Spectral gap of a quantum graph with 14 vertices and 19 wires

The wires are AH, BE, EF, FL, GH of length 1; AB, AK, BC, EJ, KN of length 2; CD, CE, DG, DJ, FI, GM, HI, IJ, JK of length 4. The Hamiltonian is −d²/dx², with ψ continuous and outgoing slopes that add up to zero at each vertex, so λ₁ = 0. Bound the gap λ₂. Does deleting a wire raise it or lower it?

Bounds are rounded outwards (lower ones down, upper ones up). Percentages and ratios come from the printed bounds.

Cutting FL, GM or KN disconnects the graph, so rearrangement compares it only with an interval of the same length 51 (Nicaise): λ₂ ≥ π²/2601 ≥ 0.00379.

From above, take ψ linear on each wire, with A = 1, B = −2, C = −2, D = 1, E = −3, F = −3, G = 5, H = 3, I = −2, J = −2, K = 0, L = −3, M = 12, N = 0.

wire | ℓ | ∫ψ′² | ∫ψ | ∫ψ²
AB | 2 | 9/2 | −1 | 2
AH | 1 | 4 | 2 | 13/3
AK | 2 | 1/2 | 1 | 2/3
BC | 2 | 0 | −4 | 8
BE | 1 | 1 | −5/2 | 19/3
CD | 4 | 9/4 | −2 | 4
CE | 4 | 1/4 | −10 | 76/3
DG | 4 | 4 | 12 | 124/3
DJ | 4 | 9/4 | −2 | 4
EF | 1 | 0 | −3 | 9
EJ | 2 | 1/2 | −5 | 38/3
FI | 4 | 1/4 | −10 | 76/3
FL | 1 | 0 | −3 | 9
GH | 1 | 4 | 4 | 49/3
GM | 4 | 49/4 | 34 | 916/3
HI | 4 | 25/4 | 2 | 28/3
IJ | 4 | 0 | −8 | 16
JK | 4 | 1 | −4 | 16/3
KN | 2 | 0 | 0 | 0
all | 51 | 43 | 1/2 | 1513/3

With its mean removed, λ₂ ≤ 43/(1513/3 − (1/2)²/51) = 8772/102883 ≤ 0.08527.

On all such functions, ∫ψ′² − 0.081∫ψ² has the diagonal (1.865, 1.865, 0.73, 0.426, 2.534, 2.088, 1.257, 2.088, 0.426, 0.872, 1.034, 0.973, 0.142, 0.446) and the off-diagonals −1.0135 for ℓ = 1, −0.527 for ℓ = 2 and −0.304 for ℓ = 4. Of its pivots 1.87, 1.72, 0.568, 0.263, 0.858, 0.890, 0.511, −2.67, 0.550, 2.04, 0.986, 0.422, 0.0085, 0.137, one is negative, so these functions' gap exceeds 0.081. The rest of a general ψ vanishes at the vertices, adds its energy without a cross term, and costs at least π²/16. By Cauchy–Schwarz, 1/λ₂ ≤ 1/0.081 + 16/π², so λ₂ ≥ 0.07159. Dividing the wires into equal elements, the same two arguments give:

length | nodes | lower | upper | width/upper | time
1 | 46 | 0.07589 | 0.07649 | 0.78% | 2 ms
1/2 | 97 | 0.07597 | 0.07613 | 0.21% | 7 ms
1/4 | 199 | 0.075998 | 0.076035 | 0.049% | 30 ms
1/8 | 403 | 0.0760030 | 0.0760123 | 0.012% | 0.1 s

On a wire of length ℓ, a solution of energy k² is fixed by its end values, which allows an exact count. The number of levels below k² is Σ⌊kℓ/π⌋ plus the number of negative Gaussian pivots of the vertex matrix with diagonal Σ cot kℓ and off-diagonals −1/sin kℓ.

Here every kℓ is below π, so only the pivots count.

k | pivots, A to N | count
0.27568 | 6.79, 6.25, 2.05, 0.905, 2.94, 2.99, 1.18, −20.8, 1.84, 7.07, 3.54, 1.51, 0.0014, 0.031 | 1
0.27569 | 6.79, 6.25, 2.05, 0.905, 2.94, 2.99, 1.18, −20.9, 1.84, 7.07, 3.54, 1.51, 0.0013, −0.0015 | 2

The count alone gives 0.0759994 ≤ λ₂ ≤ 0.0760050, and its lower bound is 20 times the first one. The elements' best lower bound is sharper, so in all 0.0760030 ≤ λ₂ ≤ 0.0760050.

Deleting a wire removes both a connection and some length. The same count is repeated for each wire that lies on a loop.

deleted | trial ψ at its vertices | new λ₂ ≥ | new λ₂ ≤ | change of midpoint
HI | 3, −2 | 0.059619 | 0.059620 | −22%
DG | 1, 5 | 0.057184 | 0.057185 | −25%
AB | 1, −2 | 0.055313 | 0.055314 | −27%
CD | −2, 1 | 0.067510 | 0.067511 | −11%
DJ | 1, −2 | 0.065347 | 0.065348 | −14%
AH | 1, 3 | 0.042363 | 0.042364 | −44%
GH | 5, 3 | 0.027031 | 0.027032 | −64%
JK | −2, 0 | 0.070269 | 0.070271 | −7.5%
AK | 1, 0 | 0.050673 | 0.050674 | −33%
BE | −2, −3 | 0.069247 | 0.069248 | −8.9%
CE | −2, −3 | 0.077552 | 0.077553 | +2.0%
EJ | −3, −2 | 0.074859 | 0.074860 | −1.5%
FI | −3, −2 | 0.075614 | 0.075616 | −0.51%
BC | −2, −2 | 0.076761 | 0.076762 | +1.0%
EF | −3, −3 | 0.047726 | 0.047727 | −37%
IJ | −2, −2 | 0.077104 | 0.077105 | +1.4%

Among these, the largest rise is 2.0%, for CE, and the largest fall is 64%, for GH.